Moment bounds for a triangle of two-orbital ions with six electrons

The cluster has six orbitals and six electrons, with model parameters in eV:
- ions A, B and C: orbitals a and b at ε = 0, with a raised by 0.3; U = 2.5, J = 0.5
Each atom has Σ εᵢnᵢ + U Σ nᵢ↑nᵢ↓, plus Kanamori's (U − 5J/2)nᵢnⱼ − 2J Sᵢ·Sⱼ + J(c†ᵢ↑c†ᵢ↓cⱼ↓cⱼ↑ + h.c.) for each pair of its orbitals. The hopping −t Σσ (c†ᵢσ cⱼσ + h.c.) has t = 0.4 for A(a)–B(a), B(a)–C(a) and A(a)–C(a); t = 0.2 for A(b)–B(b), B(b)–C(b) and A(b)–C(b).

E(S) is this finite model's lowest energy with total spin S, measured from 3.9 eV, the rounded minimum without hopping. Do high-degree operators on single atoms or bilinears between atoms give the better lower bound?

Bounds are rounded outwards (lower ones down, upper ones up, after a tiny safety margin that can shift even round values). Gaps and percentages come from the printed numbers, and those marked ≤ are rounded up.

Writing n(s) for n electrons with spin s, the interacting atoms have these lowest energies at and near their fillings:
- A, B and C: 1(1/2) at 0; 2(0) at 2.217; 2(1) at 1.3; 3(1/2) at 5.3

Without hopping, a lowest state has 2(1) on A, 2(1) on B and 2(1) on C, at 1.3 + 1.3 + 1.3. With it, numerical eigenvectors give E(0) ≤ −0.3814, E(1) ≤ −0.3366, E(2) ≤ −0.2087 and E(3) ≤ 0.0001. For certified lower bounds we minimize ⟨H⟩ over symmetric moments that make ⟨X†Y⟩ positive semidefinite for X and Y in one list for the whole cluster, in a state annihilated by Σnᵢ − 6, by the total Sᶻ − S and S⁺, and by operators that lead to an impossible sector. The list always has 1, c, c† and the bilinears within each atom.

One route adds the bilinears between atoms, which gives the D, Q and G conditions. The other makes each interacting atom's density matrix positive, and adds the spin-½ parts of its cubic operators c†cc and quintic ones c†c†ccc, with adjoints, in which just one orbital, a hopping one, appears an odd number of times. For example, with A's orbitals numbered in order, the commutator of c₁↑ with that atom's energy is 0.3c₁↑ + 2.5n₁↓c₁↑ + n₂↑c₁↑ + 1.5n₂↓c₁↑ − 0.5S⁻₂c₁↓ + 0.5c†₁↓c₂↓c₂↑. Spin dressing adds Sᶻc↑ + S⁻c↓, with an ion's spin and another atom's hopping electron.

constraints | moments for each S | seconds | E(0) ≥ | E(1) ≥ | E(2) ≥ | gap/|E(0)|
atomic density matrices | 27, 51, 51 | 0.1 | −1.801 | −1.801 | −0.984 | 372%
those + cubic | 55, 107, 107 | 0.2 | −0.620 | −0.519 | −0.2983 | 63%
those + cubic + quintic | 115, 227, 227 | 0.5 | −0.577 | −0.506 | −0.2917 | 51%
DQG | 50, 108, 108 | 0.2 | −0.486 | −0.3955 | −0.2088 | 27%
DQG + atomic density matrices | 53, 113, 113 | 0.3 | −0.486 | −0.3955 | −0.2088 | 27%
both routes | 133, 273, 273 | 0.7 | −0.4655 | −0.3896 | −0.2088 | 22%
both + spin dressing | 165, 343, 343 | 0.7 | −0.4002 | −0.3510 | −0.2088 | 4.9%

For the singlet, which hopping takes down to −0.381 eV, the atomic route leaves 1.9 times the gap that DQG does. The trial states put the triplet 44.8 meV above the singlet, and the table proves at least 30.4 meV. These are some uncertified optimal moments for S = 0, each rounded on its own, where a hop is Σσ (c†c + h.c.).

mean of | first row | with cubic | DQG | last row | trial state, symmetrized
electrons in A(a) | 1.000 | 0.996 | 0.980 | 0.996 | 1.000
electrons in A(b) | 1.000 | 1.004 | 1.020 | 1.004 | 1.000
spin squared on A | 2.000 | 1.826 | 1.848 | 1.885 | 1.902
hop A(a)–B(a) | 1.000 | 0.698 | 0.567 | 0.504 | 0.476
hop A(b)–B(b) | 1.000 | 0.505 | 0.377 | 0.304 | 0.264
spin product of A and B | −1.000 | −0.913 | −0.924 | −0.943 | −0.951

Scaling every hopping changes the comparison as follows.

S | factor | E(S) ≤ | with cubic | gap | DQG | gap
0 | 0.25 | −0.0249 | −0.0420 | 69% | −0.0324 | 30%
0 | 0.5 | −0.0987 | −0.1652 | 67% | −0.1277 | 29%
0 | 2 | −1.3706 | −2.054 | 50% | −1.653 | 21%
0 | 4 | −4.5205 | −5.613 | 24% | −4.898 | 8.4%
1 | 0.25 | −0.0208 | −0.0337 | 62% | −0.0253 | 22%
1 | 0.5 | −0.0837 | −0.1344 | 61% | −0.1007 | 20%
1 | 2 | −1.2924 | −1.787 | 38% | −1.475 | 14%
1 | 4 | −4.8948 | −5.122 | 4.6% | −4.9651 | 1.4%
2 | 0.25 | −0.012539 | −0.0174 | 39% | −0.012540 | ≤0.01%
2 | 0.5 | −0.050614 | −0.0718 | 42% | −0.050615 | ≤0.01%
2 | 2 | −0.86538 | −1.068 | 23% | −0.86539 | ≤0.01%
2 | 4 | −2.91696 | −3.056 | 4.8% | −2.91697 | ≤0.01%